Laser alignment of dichlorostannane at 100 GW/cm²

Treat dichlorostannane (SMILES [Cl][SnH2][Cl]) as a rigid rotor with polarizabilities 12.04, 10 and 8.97 Å³ along its principal axes of inertia a, b and c (B3LYP/def2-SVPD), in a linearly polarized, nonresonant laser. With no angular momentum about the polarization, a state is a function of the polarization's direction n = (x, y, z) in that frame. In GHz, with L = −i n×∇ on the unit sphere, rounded rotational constants, a coupling of 0.3163 per Å³·GW/cm² and an isotropic shift dropped,

H = 5.36 L_x² + 1.96 L_y² + 1.47 L_z² − 97.1x² − 32.6y².

Ignoring nuclear spin, bound the ground level E, the distance δ to the lowest level that is odd under n → −n, and the alignment ⟨x²⟩. All claims are about this model, not about experiment.

Bounds, including derived ones, are rounded outwards (lower ones down, upper ones up). Percentages come from the printed numbers.

Write X = x², Y = y² and Z = z², so that X + Y + Z = 1. Since ‖(iL_x − w·yz)ψ‖² ≥ 0, L_x² ≥ w(Z − Y) − w²YZ for any real w, and cyclically for the other axes. The choices w = (−0.67, 6.42, −6.13) give

5.36 L_x² ≥ −3.5912(Z − Y) − 2.406104YZ,
1.96 L_y² ≥ 12.5832(X − Z) − 80.784144ZX,
1.47 L_z² ≥ −9.0111(Y − X) − 55.238043XY,

so H ≥ U ≈ −75.506X − 38.02Y − 16.174Z − 2.406YZ − 80.784ZX − 55.238XY. A quadratic on a triangle is lowest at a corner, or at a stationary point of an edge or of the inside. The corners give −75.506, −38.020 and −16.174, and the stationary points −76.930 at (0.867, 0, 0.133) and −76.932 at (0.839, 0.161, 0). Hence E ≥ −76.94, where the potential alone gives −97.1.

The table shows what each square is worth, with the other w's optimized again. If the w's add to zero, U is the local energy of the exponential of a quadratic form, as in Barta's method. Slack is the distance to the best upper bound below, −75.362255022, relative to the zero-point energy 21.7.

choice | bound | slack
all three free | −76.94 | 7.3%
sum zero: (−0.425, 6.5, −6.075) | −76.95 | 7.3%
without 5.36 L_x² | −76.96 | 7.4%
without 1.96 L_y² | −86.0 | 49%
without 1.47 L_z² | −82.59 | 33%

Here the third free parameter gains almost nothing over Barta's form.

From above, |x|⁵ has ⟨x²⟩ = 11/13 and energy 3.43·25/9 − 97.1·11/13 − 32.6/13, so E ≤ −75.14, too high by 1.0% of the zero-point energy. To converge, keep the spherical harmonics of one parity up to degree J (Ritz's upper bound), and among the rest replace the potential by −97.1. That lowers H and leaves only degree J + 2 coupled, while higher degrees lie above 1.47(J + 4)(J + 5) − 97.1.

J (even, odd) | E | odd level | δ | time
0, 1 | [−98, −43] | [−92, −61] | [−49, 37] | 10 ms
2, 3 | [−84, −70] | [−77.7, −73.6] | [−8, 11] | 10 ms
4, 5 | [−75.76, −74.89] | [−75.42, −75.26] | [−0.6, 0.5] | 20 ms
6, 7 | [−75.369, −75.345] | [−75.3604, −75.3575] | [−0.016, 0.012] | 20 ms
8, 9 | [−75.36232, −75.36201] | [−75.359703, −75.359676] | [0.00230, 0.00265] | 40 ms
10, 11 | [−75.3622554, −75.3622533] | [−75.35969827, −75.35969812] | [0.0025550, 0.0025573] | 40 ms
12, 13 | [−75.362255033, −75.362255022] | [−75.359698247, −75.359698243] | [0.00255677, 0.00255679] | 70 ms

This passes the three squares at J = 4. Without the laser δ would be 3.43, so it is now 0.00075 of that. E is concave in the coefficient 97.1 of −x², with slope −⟨x²⟩. It is at least −74.50995 at 96.1 and −76.21553 at 98.1, and at most −75.36225 midway. So (−74.50995 + 75.36225)/1 ≤ ⟨x²⟩ ≤ (−75.36225 + 76.21553)/1, and the a axis of dichlorostannane has 0.85230 ≤ ⟨x²⟩ ≤ 0.85328. The last Ritz state has means (0.853, 0.076, 0.071) for (X, Y, Z), uncertified.

Gaps and ratios use the printed bounds unless stated. Intermediate decimals and uncertified values are each rounded from full precision.